Pairing of 9 active electrons in levels of a ring: quasi-spin bounds

Above four frozen levels, the model keeps five levels (m=±4, m=±5, m=±6, m=±7, m=±8) at ε = 0, 9, 20, 33, 48 (in model units), with room for 2, 2, 2, 2, 2 time-reversed pairs. Of the 9 electrons, one in m=±7 stays unpaired (seniority 1), and its fixed energy 33 is left out. With p_j pairs in level j, and S₊ = Σ S_j₊ creating a pair in any state,
H = 18 p₂ + 40 p₃ + 66 p₄ + 96 p₅ − G S₊S₋, G = 25.
Bound the lowest energy E in this sector.

Bounds are rounded outwards (lower ones down, upper ones up), and the terms that go into them to the safe side. Gaps come from the printed numbers, unless stated otherwise.

Blocking leaves Ω = 2, 2, 2, 1, 2 places for 4 pairs. The levels are quasi-spins 1, 1, 1, 1/2, 1, with S_j₊S_j₋ = p_j(Ω_j − p_j + 1). The Fermi sea p = (2, 2, 0, 0, 0) gives E ≤ 36 − 25·(2·1 + 2·1) = −64. The total quasi-spin is ≤ 9/2, so its Casimir gives S₊S₋ ≤ 4·6 = 24 and E ≥ 36 − 25·24 = −564. The state φ that attains 24 fills each level to 4/9, and has energy (4/9)·374 − 600 ≤ −433.7.

Pair vibrations (RPA). Close the lowest two levels, with four pairs and energy 36. Let b = S_j₋/√Ω_j above and S_j₊/√Ω_j below. Then b†b is at most the number of excitations and [b, b†] ≤ 1, so Bogoliubov's sum of squares for true bosons, if stable, still bounds H from below. Give the bosons the coupling 2, and bound the other 23 of G by the Casimir. The modes solve
2/z + 2/(z − 18) + 2/(40 − z) + 1/(66 − z) + 2/(96 − z) = 1/2.
At z = 27.37 the left side is at most 0.07308 + 0.21345 + 0.15836 + 0.02589 + 0.02915 < 1/2, so this chemical potential is stable, and the roots below that are ≤ 3.66 and 27.37. Their shifts from the closed levels give the zero-point energy, so E ≥ 36 − (3.66 − 0) − (27.37 − 18) − 23·24 ≥ −529.1.

Schur complement. The state φ draws 4 of 9 places without replacement, so its energy variance is (4·5/8)·[26636/9 − (374/9)²] ≤ 3081.73. Orthogonal to φ the quasi-spin is ≤ 7/2, so S₊S₋ ≤ 3·5 and H ≥ 36 − 25·15 = −339. With φ's energy rounded down, the lower root of (−433.78 − E)(−339 − E) = 3081.73 gives E ≥ −459.4.

Two-level pieces. Write H as a sum of four pieces, each with one step of the spectrum and a share of G, so that E is at least the sum of their minima. With q pairs above level k, a piece is tridiagonal in q, for two quasi-spins that Perron–Frobenius makes maximal.
k | piece | quasi-spins | q | lowest ≥
1 | 18 q − 4.5 S₊S₋ | 1, 7/2 | 2 to 4 | −55.50
2 | 22 q − 6.5 S₊S₋ | 2, 5/2 | 0 to 4 | −112.26
3 | 26 q − 7.25 S₊S₋ | 3, 3/2 | 0 to 3 | −144.94
4 | 30 q − 6.75 S₊S₋ | 7/2, 1 | 0 to 2 | −141.32
Piece 1 has diagonal (−27, −22.5, 0) and off-diagonal −4.5·(√30, √32). Shifted by 55.50, its pivots are 28.5, 11.7, 0.041 > 0.
Piece 3 has diagonal (−87, −82.75, −49.5, 12.75) and off-diagonal −7.25·(6, √48, √30). Shifted by 144.94, its pivots are 57.9, 29.5, 10.0, 0.081 > 0.
Piece 4 has diagonal (−108, −84.75, −34.5) and off-diagonal −6.75·(√32, √30). Shifted by 141.32, its pivots are 33.3, 12.8, 0.14 > 0.
Summing all four, E ≥ −454.1.

Barta. No off-diagonal element of H is positive, so E is at least the least local energy Hψ/ψ of any ψ > 0. With the amplitude Π x_j^p_j on each placement of the 4 pairs, Hψ/ψ = Σ 2ε_j p_j − G[4 + (Σ p_j/x_j)(Σ (Ω_j − p_j) x_j)]. For x = 1, 0.919, 0.824, 0.743, 0.662, the five lowest of the 35 fillings p and the highest are
(0, 0, 1, 1, 2): 298 − 25·(4 + 5.58064·4.662) ≥ −452.43
(0, 0, 2, 1, 1): 242 − 25·(4 + 5.28366·4.5) ≥ −452.42
(2, 0, 2, 0, 0): 80 − 25·(4 + 4.4272·3.905) ≥ −452.21
(0, 2, 2, 0, 0): 116 − 25·(4 + 4.60347·4.067) ≥ −452.06
(0, 0, 2, 0, 2): 272 − 25·(4 + 5.44834·4.581) ≥ −451.98
(2, 0, 0, 0, 2): 192 − 25·(4 + 5.02115·4.229) ≥ −438.87
So E ≥ −452.43.

The projected BCS state (S₁₊ + 0.92 S₂₊ + 0.83 S₃₊ + 0.74 S₄₊ + 0.65 S₅₊)⁴|blocked⟩/4! has a squared norm of about 31.4, the t⁴ coefficient of (1 + t)² (1 + 0.8464 t)² (1 + 0.6889 t)² (1 + 0.5476 t) (1 + 0.4225 t)². It has ⟨p⟩ ≈ 1.10, 1.00, 0.887, 0.381, 0.631 and, from unrounded values, Σ 2ε_j⟨p_j⟩ ≤ 139.297 and ⟨S₊S₋⟩ ≥ 23.461454, so E ≤ 139.297 − 25·23.461454 ≤ −447.239. Barta's least and greatest local energies Hψ/ψ for a converged ψ > 0 (35 components, 10 ms) give −447.250 ≤ E ≤ −447.249, with ⟨p⟩ ≈ 1.09, 1.00, 0.889, 0.381, 0.633. That upper bound is a gain of 383.249 on the sea, of which this projected state misses 0.0026%.

The column G = 25 gives the gap from each lower bound above to −447.249, as a share of that gain. The other two use their own gains, and retuned, unrounded bounds.
method | G = 6.25 | G = 25 | G = 100 | time
Casimir | 195% | 30% | 6.8% | <1 ms
bosons | 112% | 21% | 4.9% | 0.1 s
Schur | 132% | 3.2% | 0.030% | <1 ms
two-level pieces | 38% | 1.8% | 0.093% | 50 ms
Barta | 23% | 1.4% | 0.073% | 20 ms